Lattice gas on the Shastry–Sutherland lattice, with a hard core, V₂, V₃, V₅ and V₆

The infinite Shastry–Sutherland lattice has sites (1,−2), (−2,−1), (2,1), (−1,2), repeated with periods (6,0) and (0,6), with metric R² = x² + y². Each site has an occupation n = 0 or 1, and H = Σ V nᵢnⱼ, counting each pair once, with couplings labelled by symmetry class. No two particles may form a pair of class 1.

class | R² | example | pairs per site
1 | 8 | (4,−1) to (2,1) | 1/2
2 | 10 | (2,1) to (−1,2) | 2
3 | 20 | (−2,−1) to (2,1) | 1
5 | 34 | (1,−2) to (−4,1) | 2
6 | 36 | (−4,1) to (2,1) | 2

Bound the least energy per site E₀ at each density θ from 0 to close packing, for (V₂, V₃, V₅, V₆) = (8, 6, −4, 1), (8, 1, 3, 2), (−20, 21, 6, 16) and (3, 1, −1, 1).

With spatial averages θ = ⟨n⟩ and P = ⟨nᵢnⱼ⟩, the energy per site is E = 2V₂P₂ + V₃P₃ + 2V₅P₅ + 2V₆P₆. An inequality that holds in every state of a small cluster can be averaged over all the cluster's symmetry images. That makes it a linear constraint on these moments in any configuration, periodic or not. Below, a, b, c, … are the values on a cluster's sites, in order, and brackets give the classes of their pairs. Coexisting domains of two structures attain the chord between their points (θ, E). Kanamori's method proves a chord to be E₀ by writing E minus the chord as a sum of nonnegative terms.

For (8, 6, −4, 1), E = 16P₂ + 6P₃ − 8P₅ + 2P₆. A search of periodic cells suggests these structures, with moments (θ, P₂, P₃, P₅, P₆):
I: the empty lattice; (0, 0, 0, 0, 0); E = 0
II: particles only at (4,−7), (−1,−4), (7,−2), (2,1), (−7,2), (−2,5), (8,7), (−5,10), with periods (18,0), (0,18) (36-site cell); (2/9, 0, 0, 1/9, 0); E = −8/9
III: particles only where y ≡ 1, 8 mod 12 (8-site cell); (1/4, 0, 0, 1/8, 1/8); E = −3/4
IV: particles only where y ≡ 1, 5 mod 9 (12-site cell); (1/3, 0, 1/6, 1/6, 1/6); E = 0
V: particles only where y ≡ 1, 4, 8, 11 mod 15 (20-site cell); (2/5, 1/10, 1/10, 1/5, 1/5); E = 1
VI: particles only where y ≡ 2 mod 3 (4-site cell); (1/2, 1/4, 0, 1/4, 1/2); E = 3

On the triangle a (4,−1), b (−1,2), c (1,4) [bc excluded; ab, ac in class 5], the integer N = b+c−a has ⟨N⟩ = θ and ⟨N²⟩ = 3θ − 4P₅, so N(N−1) ≥ 0 gives L₁ = θ − 2P₅ ≥ 0.
Chord I–II is exact, as E + 4θ = 4L₁ + 16P₂ + 6P₃ + 2P₆ ≥ 0.
On the 5-site cluster a (1,−2), b (−2,−1), c (2,1), d (−1,2), e (1,4) [de excluded; ab, ac, bd, cd, ce in 2; ad, bc in 3; be in 5; ae in 6], N = a+b+c+d+e has ⟨N⟩ = 5θ and ⟨N²⟩ = 5θ + 10P₂ + 4P₃ + 2P₅ + 2P₆, so (N−1)(N−2) ≥ 0 gives L₂ = 1 − 5θ + 5P₂ + 2P₃ + P₅ + P₆ ≥ 0.
Chord II–III is exact, as E − (5θ − 2) = 5L₁ + 2L₂ + 6P₂ + 2P₃ ≥ 0.
On the square a (1,−2), b (−2,−1), c (2,1), d (−1,2) [ab, ac, bd, cd in 2; ad, bc in 3], N = a+b+c+d has ⟨N⟩ = 4θ and ⟨N²⟩ = 4θ + 8P₂ + 4P₃, so (N−1)(N−2) ≥ 0 gives L₃ = 1 − 4θ + 4P₂ + 2P₃ ≥ 0.
Chord III–IV is exact, as E − (9θ − 3) = 5L₁ + 2L₂ + L₃ + 2P₂ ≥ 0.
On (2,1), (−1,2), (1,4) [bc excluded; ab, ac in 2], (a+b+c−1)(a+b+c−2) ≥ 0 gives L₄ = 1 − 3θ + 2P₂ ≥ 0.
On a (1,−2), b (2,1), c (−1,2), d (1,4) [cd excluded; ab, bc, bd in 2; ac in 3; ad in 6], N = a+b+c+d has ⟨N⟩ = 4θ and ⟨N²⟩ = 4θ + 6P₂ + 2P₃ + 2P₆, so (N−1)(N−2) ≥ 0 gives L₅ = 1 − 4θ + 3P₂ + P₃ + P₆ ≥ 0.
Chord IV–V is exact, as E − (15θ − 5) = 4L₁ + 2L₃ + L₄ + 2L₅ ≥ 0.
On the sites of L₂, N = a+b+c+2d+e has ⟨N⟩ = 6θ and ⟨N²⟩ = 8θ + 14P₂ + 6P₃ + 2P₅ + 2P₆, so (N−2)(N−3) ≥ 0 gives L₆ = 3 − 11θ + 7P₂ + 3P₃ + P₅ + P₆ ≥ 0.
Chord V–VI is exact, as E − (20θ − 7) = 5L₁ + L₄ + 2L₆ ≥ 0.
On (4,−1), (2,1) [excluded], L₇ = ⟨(1−a)(1−b)⟩ = 1 − 2θ ≥ 0.
Also 1/2 − θ = (1/2)L₇, so VI is close-packed.

So at chemical potential μ the ground state has θ = 2/9 for −4 < μ < 5, θ = 1/4 for 5 < μ < 9, θ = 1/3 for 9 < μ < 15 and θ = 2/5 for 15 < μ < 20. A linear program at fixed θ also bounds E₀, starting from the range that the one-site moment leaves each term alone (Fréchet's inequalities). The table gives its bound at the θ of II, III, IV, V and VI as larger clusters are admitted, and the worst gap there, relative to |E| = 3 of VI.

θ | 2/9 | 1/4 | 1/3 | 2/5 | 1/2 | gap
each term alone (Fréchet) | −16/9 | −2 | −8/3 | −16/5 | −4 | 233%
plus L on ≤ 2 sites | −16/9 | −2 | −8/3 | −16/5 | −4 | 233%
plus L on ≤ 3 sites | −8/9 | −1 | −4/3 | 0 | 2 | 44%
plus L on ≤ 4 sites | −8/9 | −1 | 0 | 1 | 5/2 | 17%
plus L on ≤ 5 sites | −8/9 | −3/4 | 0 | 1 | 3 | 0

For (8, 1, 3, 2), E = 16P₂ + P₃ + 6P₅ + 4P₆. The candidates are:
I: θ = 0, E = 0
VII: particles only where x − y ≡ 1, 2 mod 9 (12-site cell); (1/6, 0, 0, 0, 0); E = 0
VIII: particles only where x − y ≡ 1, 11 mod 12 (8-site cell); (1/4, 0, 1/4, 0, 0); E = 1/4
IV: θ = 1/3, E = 11/6
IX: particles only where 2x − y ≡ 0, 1, 3, 4 mod 10 (20-site cell); (2/5, 1/10, 1/5, 1/5, 1/10); E = 17/5
X: particles only where 3x + y ≡ 1, 11 mod 12 (8-site cell); (1/2, 1/4, 1/2, 1/4, 0); E = 6

Chord I–VII is exact, as E = 16P₂ + P₃ + 6P₅ + 4P₆ ≥ 0.
On a (1,−2), b (−2,−1), c (−4,1), d (2,1), e (−1,2), f (1,4) [bc, ef excluded; ab, ad, be, ce, de, df in 2; ae, bd in 3; ac, bf, cf in 5; af, cd in 6], N = a+b+c+d+e+f has ⟨N⟩ = 6θ and ⟨N²⟩ = 6θ + 12P₂ + 4P₃ + 6P₅ + 4P₆, so (N−1)(N−2) ≥ 0 gives L₈ = 1 − 6θ + 6P₂ + 2P₃ + 3P₅ + 2P₆ ≥ 0.
Chord VII–VIII is exact, as E − (3θ − 1/2) = (1/2)L₈ + 13P₂ + (9/2)P₅ + 3P₆ ≥ 0.
On a (4,−1), b (2,1), c (−1,2), d (1,4) [ab, cd excluded; bc, bd in 2; ac, ad in 5], N = a+b+c+d has ⟨N⟩ = 4θ and ⟨N²⟩ = 4θ + 4P₂ + 4P₅, so (N−1)(N−2) ≥ 0 gives L₉ = 1 − 4θ + 2P₂ + 2P₅ ≥ 0.
On a (−4,1), b (2,1), c (−1,2), d (1,4) [cd excluded; ac, bc, bd in 2; ad in 5; ab in 6], N = a+b+c+d has ⟨N⟩ = 4θ and ⟨N²⟩ = 4θ + 6P₂ + 2P₅ + 2P₆, so (N−1)(N−2) ≥ 0 gives L₁₀ = 1 − 4θ + 3P₂ + P₅ + P₆ ≥ 0.
On a (1,−2), b (4,−1), c (2,1), d (−1,2), e (1,4) [bc, de excluded; ab, ac, cd, ce in 2; ad in 3; bd, be in 5; ae in 6], N = a+b+c+d+e has ⟨N⟩ = 5θ and ⟨N²⟩ = 5θ + 8P₂ + 2P₃ + 4P₅ + 2P₆, so (N−1)(N−2) ≥ 0 gives L₁₁ = 1 − 5θ + 4P₂ + P₃ + 2P₅ + P₆ ≥ 0.
Chord VIII–IV is exact, as E − (19θ − 9/2) = (1/2)L₉ + 3L₁₀ + L₁₁ + 2P₂ ≥ 0.
Chord IV–IX is exact, as E − ((47/2)θ − 6) = (1/2)L₁ + L₅ + 2L₉ + 3L₁₀ ≥ 0.
On a (5,−4), b (1,−2), c (7,−2), d (4,−1), e (2,1), f (−1,2), g (5,2), k (1,4), add these lines, whose means follow the arrows:
  −3(a + c + f + k) − 4(b + d + e + g) → −28θ
  2(ad + bd + be + cd + dg + ef + eg + ek) → 16P₂
  ab + bf + cg + gk → 4P₃
  2(ag + bc + bk + fg) → 8P₆
Over 108 allowed states the least sum is −8, so L₁₂ = 2 − 7θ + 4P₂ + P₃ + 2P₆ ≥ 0.
Chord IX–X is exact, as E − (26θ − 7) = L₁ + 3L₉ + 2L₁₀ + L₁₂ ≥ 0.
So θ = 1/6 for 0 < μ < 3, θ = 1/4 for 3 < μ < 19, θ = 1/3 for 19 < μ < 47/2 and θ = 2/5 for 47/2 < μ < 26. At θ = 1/2 the linear program's bound, with Fréchet's inequalities always kept, drops from 6 to 21/4 without L₉ and 23/4 without L₁₂. No other single L matters there.

For (−20, 21, 6, 16), E = −40P₂ + 21P₃ + 12P₅ + 32P₆. The candidates are:
I: θ = 0, E = 0
XI: particles only at (2,1), (1,4), (−2,5), with periods (6,6), (−6,12) (12-site cell); (1/4, 1/12, 0, 0, 0); E = −10/3
XII: particles only at (4,−7), (−4,−5), (−7,−4), (1,−2), (10,−1), (2,1), (5,2), (−5,4), (−2,5), (8,7), (−1,8), (7,10), with periods (18,0), (0,18) (36-site cell); (1/3, 1/9, 0, 1/9, 0); E = −28/9
XIII: particles only where 4x + 3y ≡ 1, 5, 8, 10, 14, 16, 19, 23 mod 30 (20-site cell); (2/5, 1/5, 1/10, 1/10, 1/10); E = −3/2
X: θ = 1/2, E = 7/2

On the sites of L₅, N = a−b+c+d has ⟨N⟩ = 2θ and ⟨N²⟩ = 4θ − 6P₂ + 2P₃ + 2P₆, so N(N−1) ≥ 0 gives L₁₃ = θ − 3P₂ + P₃ + P₆ ≥ 0.
Chord I–XI is exact, as E + (40/3)θ = (40/3)L₁₃ + (23/3)P₃ + 12P₅ + (56/3)P₆ ≥ 0.
On a (−2,−1), b (4,−1), c (−4,1), d (2,1), e (−1,2), f (1,4), add:
  −(a + b + d + f) → −4θ
  df − ce → 0, in class 2
  ad → P₃
  af + be + bf → 3P₅
  ab + cd → 2P₆
Over 27 allowed states the least sum is −1, so L₁₄ = 1 − 4θ + P₃ + 3P₅ + 2P₆ ≥ 0.
Chord XI–XII is exact, as E − ((8/3)θ − 4) = (40/3)L₁₃ + 4L₁₄ + (11/3)P₃ + (32/3)P₆ ≥ 0.
On (1,−2), (−1,2), (1,4) [bc excluded; ab in 3; ac in 6], (a+b+c−1)(a+b+c−2) ≥ 0 gives L₁₅ = 1 − 3θ + P₃ + P₆ ≥ 0.
On the sites of L₁₂, add:
  4(d + e) → 8θ
  −2(bd + be + dg + eg) − 3(ad + cd + ef + ek) → −20P₂
  ab + bf + cg + gk → 4P₃
  −(ae + ce + df + dk) → −4P₅
  2(ag + bc + bk + fg) → 8P₆
Over 108 allowed states the least sum is 0, so L₁₆ = 2θ − 5P₂ + P₃ − P₅ + 2P₆ ≥ 0.
Chord XII–XIII is exact, as E − ((145/6)θ − 67/6) = (55/12)L₁₃ + (23/4)L₁₄ + (65/12)L₁₅ + (21/4)L₁₆ ≥ 0.
On the sites of L₄, (b+c−a)(b+c−a−1) ≥ 0 gives L₁₇ = θ − 2P₂ ≥ 0.
Chord XIII–X is exact, as E − (50θ − 43/2) = (23/2)L₉ + 10L₁₅ + 11L₁₆ + 4L₁₇ ≥ 0.
So θ = 1/4 for −40/3 < μ < 8/3, θ = 1/3 for 8/3 < μ < 145/6 and θ = 2/5 for 145/6 < μ < 50. At θ = 1/2 the linear program's bound drops from 7/2 to 27/8 without L₉, 3/2 without L₁₅ and 17/6 without L₁₇. No other single L matters there.

For (3, 1, −1, 1), E = 6P₂ + P₃ − 2P₅ + 2P₆. The candidates are:
I: θ = 0, E = 0
II: θ = 2/9, E = −2/9
XIV: particles only where 2x + 3y ≡ 1, 2, 4, 5 mod 24 (16-site cell); (1/4, 0, 1/16, 1/8, 0); E = −3/16
XV: particles only where 4x + 3y ≡ 1, 2, 4, 5, 8, 28 mod 30 (20-site cell); (3/10, 0, 3/20, 3/20, 1/20); E = −1/20
IX: θ = 2/5, E = 3/5
X: θ = 1/2, E = 3/2

Chord I–II is exact, as E + θ = L₁ + 6P₂ + P₃ + 2P₆ ≥ 0.
Chord II–XIV is exact, as E − ((5/4)θ − 1/2) = (5/4)L₁ + (1/2)L₂ + (7/2)P₂ + (3/2)P₆ ≥ 0.
On a (1,−2), b (−2,−1), c (4,−1), d (−4,1), e (2,1), f (−1,2), g (5,2), k (−5,4), l (1,4), m (−2,5), o (4,5), p (2,7), r (−1,8), add:
  k + r − (d + p) − 2(a + c + f + g + l + m) − 4(b + e + o) → −24θ
  4(ab + ac + cg + go) + 3(dk + fm + km + lm + mr + pr) + 2(ae + bf + ef + eg + el + lo) + df + lp → 48P₂
  2(be + eo) + fk + lr − (dm + mp) → 4P₃
  dl + fp − 2(cf + cl) → −2P₅
  4(bc + co) + 2(bm + de + ep + mo) + fr + kl → 18P₆
  2ag − 2kr → 0, in a further class 4, with R² = 32
  2(ao + bg) − 2(dr + kp) → 0, in a further class 7, with R² = 58
  2(bo + dp) − 2(ak + gr) → 0, in a further class 9, with R² = 72
Over 2,592 allowed states the least sum is −6, so L₁₈ = 3 − 12θ + 24P₂ + 2P₃ − P₅ + 9P₆ ≥ 0.
On a (2,−5), b (−1,−4), c (5,−4), d (1,−2), e (7,−2), f (−2,−1), g (4,−1), k (2,1), l (8,1), m (−1,2), o (5,2), p (1,4), r (7,4), s (4,5), add:
  −(a + f + l + s) − 2(b + c + e + m + p + r) − 3(d + o) − 4(g + k) → −30θ
  2(ac + ad + df + dg + dk + el + fm + go + ko + lo + os + ps) + ab + bf + cg + eg + km + kp + lr + rs → 32P₂
  ag + cd + dm + eo + fk + gl + ks + op → 8P₃
  bg + bk + ck + ek + gm + gp + gr + kr → 8P₅
  ak + bc + bm + co + de + dp + er + fg + gs + kl + mo + pr → 12P₆
  cm + ep − (al + fs) → 0, in class 9
Over 3,888 allowed states the least sum is −6, so L₁₉ = 3 − 15θ + 16P₂ + 4P₃ + 4P₅ + 6P₆ ≥ 0.
Chord XIV–XV is exact, as E − ((11/4)θ − 7/8) = (61/56)L₁ + (2/7)L₂ + (5/28)L₁₈ + (1/56)L₁₉ ≥ 0.
Chord XV–IX is exact, as E − ((13/2)θ − 2) = (3/2)L₁ + L₅ + L₁₀ ≥ 0.
Chord IX–X is exact, as E − (9θ − 3) = L₁ + L₄ + L₁₂ ≥ 0.
So θ = 2/9 for −1 < μ < 5/4, θ = 1/4 for 5/4 < μ < 11/4, θ = 3/10 for 11/4 < μ < 13/2 and θ = 2/5 for 13/2 < μ < 9. At θ = 1/2 the linear program's bound drops from 3/2 to 5/4 without L₁. No other single L matters there.

The searches whose results were kept took 1 s.